Temple's inequality by Wick ordering in two dimensions

(a) A particle in two dimensions has H = −∇² + V with V = x⁴/2 − x²y²/5 + y⁴/4 + x²y/10 + 4x² + 4y² (ħ²/2m = 1). E₀ is its lowest energy. Enclose E₀ from the mean and variance of H in a Gaussian.
(b) As in (a), with V = x⁴/2 − x²y²/5 + y⁴/4 + x²y + 4x² + 4y².
(c) As in (a), with V = x⁴/2 − x²y²/5 + y⁴/4 + 2x²y + 4x² + 4y².

Bounds are rounded outwards (lower ones down, upper ones up), and energy variances are rounded up. Gaps and percentages come from the rounded numbers as printed.

(a) The ground state is unchanged by every reversal of coordinates that keeps V; let E₁ be the next such level. With V₀ = 4x² + 4y²,
  V − V₀ = (1/2)(x² − y²/5 + y/10)² + (23/100)(y² + y/23 − 25/23)² + (91/184)(y + 2/91)² − 99/364
V₀'s first such excited state is the one that grows as y times its Gaussian, at 2 + 2 + 4 = 8, so E₁ ≥ 8 − 99/364 > 77/10 = ρ. If E₁ ≥ ρ, then (H − E₀)(H − ρ) ≥ 0, so a state of mean energy η < ρ and variance σ² gives Temple's bounds η − σ²/(ρ − η) ≤ E₀ ≤ η.

If a Gaussian φ² gives x the variance α, the Wick powers :x²: = x² − α, :x³: = x³ − 3αx and :x⁴: = x⁴ − 6αx² + 3α² are orthogonal, with ⟨(:xⁿ:)²⟩ = n!αⁿ. Mixed powers are their products. In them, the constant term of Hφ/φ is η and the rest gives σ².

Take φ = e^(−x² − y²), with variances (1/4, 1/4). Then
  Hφ/φ = x⁴/2 − x²y²/5 + y⁴/4 + x²y/10 + 4
    = (1/2):x⁴: − (1/5):x²y²: + (1/4):y⁴: + (1/10):x²y: + (7/10):x²: + (13/40):y²: + (1/40):y: + 1321/320
  σ² = (1/2)²(3/32) + (1/5)²(1/64) + (1/4)²(3/32) + (1/10)²(1/32) + (7/10)²(1/8) + (13/40)²(1/8) + (1/40)²(1/4) ≤ 0.105
with 58% of that from :x²:. So η = 1321/320 and E₀ ≥ 1321/320 − 0.105/(77/10 − 1321/320) > 4.0987.

So 4.0987 ≤ E₀ ≤ 4.1282, a gap of 0.72% of the zero-point energy. Numerically (uncertified) E₀ ≈ 4.11876. On the same scale the lower bound misses it by 0.49%, and the upper by 0.23%.

(b) With V₀ = 9x²/4 + 4y²,
  V − V₀ = (1/2)(x² − 7y²/10)² + y⁴/200 + (1/2)(xy + x)² + 5x²/4
V₀'s first such excited state is the one that grows as y times its Gaussian, at 3/2 + 2 + 4 = 15/2, so E₁ ≥ 15/2 = ρ.

Take φ = e^(−x² − y²), with variances (1/4, 1/4). Then
  Hφ/φ = x⁴/2 − x²y²/5 + y⁴/4 + x²y + 4
    = (1/2):x⁴: − (1/5):x²y²: + (1/4):y⁴: + :x²y: + (7/10):x²: + (13/40):y²: + (1/4):y: + 1321/320
  σ² = (1/2)²(3/32) + (1/5)²(1/64) + (1/4)²(3/32) + (1/32) + (7/10)²(1/8) + (13/40)²(1/8) + (1/4)²(1/4) ≤ 0.152
with 40% of that from :x²:. So η = 1321/320 and E₀ ≥ 1321/320 − 0.152/(15/2 − 1321/320) > 4.0830.

Take φ = e^(−17x²/16 − 17y²/16), with variances (4/17, 4/17). Then
  Hφ/φ = x⁴/2 − x²y²/5 + y⁴/4 + x²y − 33x²/64 − 33y²/64 + 17/4
    = (1/2):x⁴: − (1/5):x²y²: + (1/4):y⁴: + :x²y: + (779/5440):x²: − (1141/5440):y²: + (4/17):y: + 47637/11560
  σ² = (1/2)²(6144/83521) + (1/5)²(1024/83521) + (1/4)²(6144/83521) + (128/4913) + (779/5440)²(32/289) + (1141/5440)²(32/289) + (4/17)²(4/17) ≤ 0.0698
with 37% of that from :x²y:. So η = 47637/11560 and E₀ ≥ 47637/11560 − 0.0698/(15/2 − 47637/11560) > 4.1001.

So 4.1001 ≤ E₀ ≤ 4.1209, a gap of 0.51% of the zero-point energy. Numerically (uncertified) E₀ ≈ 4.11365. On the same scale the lower bounds 4.0830 and 4.1001 miss it by 0.75% and 0.33%, and the upper bounds 4.1282 and 4.1209 by 0.35% and 0.18%.

(c) With V₀ = 16x²/9 + 4y²,
  V − V₀ = (1/2)(x² − 7y²/10 − 1/36)² + (1/200)(y² − 35/18)² + (1/2)(xy + 2x)² + x²/4 − 25/1296
V₀'s first such excited state is the one that grows as y times its Gaussian, at 4/3 + 2 + 4 = 22/3, so E₁ ≥ 22/3 − 25/1296 > 73/10 = ρ.

Take φ = e^(−x² − y²), with variances (1/4, 1/4). Then
  Hφ/φ = x⁴/2 − x²y²/5 + y⁴/4 + 2x²y + 4
    = (1/2):x⁴: − (1/5):x²y²: + (1/4):y⁴: + 2:x²y: + (7/10):x²: + (13/40):y²: + (1/2):y: + 1321/320
  σ² = (1/2)²(3/32) + (1/5)²(1/64) + (1/4)²(3/32) + 2²(1/32) + (7/10)²(1/8) + (13/40)²(1/8) + (1/2)²(1/4) ≤ 0.292
with 43% of that from :x²y:. So η = 1321/320 and E₀ ≥ 1321/320 − 0.292/(73/10 − 1321/320) > 4.036.

Take φ = e^(−9x²/8 − y²), with variances (2/9, 1/4). Then
  Hφ/φ = x⁴/2 − x²y²/5 + y⁴/4 + 2x²y − 17x²/16 + 17/4
    = (1/2):x⁴: − (1/5):x²y²: + (1/4):y⁴: + 2:x²y: − (107/240):x²: + (119/360):y²: + (4/9):y: + 35629/8640
  σ² = (1/2)²(128/2187) + (1/5)²(1/81) + (1/4)²(3/32) + 2²(2/81) + (107/240)²(8/81) + (119/360)²(1/8) + (4/9)²(1/4) ≤ 0.203
with 49% of that from :x²y:. So η = 35629/8640 and E₀ ≥ 35629/8640 − 0.203/(73/10 − 35629/8640) > 4.059.

So 4.059 ≤ E₀ ≤ 4.124, a gap of 1.6% of the zero-point energy. Numerically (uncertified) E₀ ≈ 4.0977. On the same scale the lower bounds 4.036 and 4.059 miss it by 1.5% and 0.94%, and the upper bounds 4.129 and 4.124 by 0.76% and 0.64%.